Inner projections for two particles on a 3-sphere, with softened dipolar repulsion

Two spin-½ fermions on the surface of a 3-sphere in ℝ⁴ have H = −½(∇₁² + ∇₂²) + V, with V = 10/(1 + r³) along the chord r, for unit radius. E is the lowest level of symmetry ³D°, whose states are functions of r times (x₁y₂ − x₂y₁)(z₁ + z₂) + (x₁z₂ − x₂z₁)(y₁ + y₂).

Bounds are rounded outwards (lower ones down, upper ones up). Gaps come from the printed numbers.

Write the state as f(r) times the free state with orbital momenta 1 and 2. On f, H = 11/2 + K + V, and means ⟨…⟩ have the weight r⁴(4 − r²)^(5/2) on [0, 2]. Here Krᵏ = ¼k(k + 10) rᵏ − k(k + 3) rᵏ⁻², so Kr² = −10 + 6r² and Kr³ = −18r + (39/4)r³. Its levels are 0, 6, 14, … ⟨Krᵏ⟩ = 0 and ⟨r⟩ = μ = (8192/2079)/π ≈ 1.254254 give ⟨r²⟩ = 5/3, ⟨r³⟩ = (24/13)μ, ⟨r⁴⟩ = 10/3, ⟨r⁵⟩ = (256/65)μ, ⟨r⁶⟩ = 15/2, ⟨r⁷⟩ = (2048/221)μ, ⟨r⁸⟩ = 55/3 and ⟨r⁹⟩ = (98304/4199)μ.

Schwarz's inequality gives V ≥ |g⟩⟨g|/⟨g²/V⟩ for any g. Choosing g = (K − ε)f makes this weaker repulsion solvable: it lifts as many of K's levels above ε as the quadratic form G = ⟨fg⟩ + ⟨g²/V⟩ has negative directions. Try f = 1, with Kf = 0 and 1/V = (1 + r³)/10:
⟨(1 + r³)f²⟩ = ⟨1 + r³⟩ = 1 + (24/13)μ.
So G ≈ 0.33155ε² − ε, negative from 0 to 3.016. Hence E − 11/2 ≥ 3.016.

At ε = 3.296, one level must be lifted:
f = 1 + r² − 0.12r³
g = −13.296 + 2.16r + 2.704r² − 0.77448r³
⟨fg⟩ ≈ ⟨−13.296 + 2.16r − 10.592r² + 2.98104r³ + 2.4448r⁴ − 1.09896r⁵ + 0.0929376r⁶⟩ ≈ −17.9197
⟨g²/V⟩ ≈ ⟨17.67836 − 5.743872r − 6.723917r² + 20.90599r³ − 5.347286r⁴ − 7.142756r⁵ + 3.287607r⁶ + 0.3965862r⁷ − 0.4188388r⁸ + 0.05998193r⁹⟩ ≈ 17.9172.
G ≈ −0.0025 < 0, so E − 11/2 ≥ 3.296. Bazley's projection on 1, 2, 4, 8 and 16 of K's eigenfunctions gives 3.016, 3.2924, 3.29679, 3.29698228 and 3.296982550.

Building f from the first n of 1, r², r³, …, with Rayleigh–Ritz in the same, encloses E − 11/2. Gaps are relative to V's shift of this level, about 3.30.
n | lower | upper | gap | time
2 | 3.2924 | 3.2981 | 0.17% | 10 ms
3 | 3.29645 | 3.29711 | 0.020% | 10 ms
4 | 3.29686 | 3.29700 | 0.0042% | 20 ms
6 | 3.2969793 | 3.2969828 | 0.00011% | 30 ms
8 | 3.296982532 | 3.296982551 | 5.8×10⁻⁷% | 40 ms
So, with Bazley's lower bound, 8.796982550 ≤ E ≤ 8.796982551.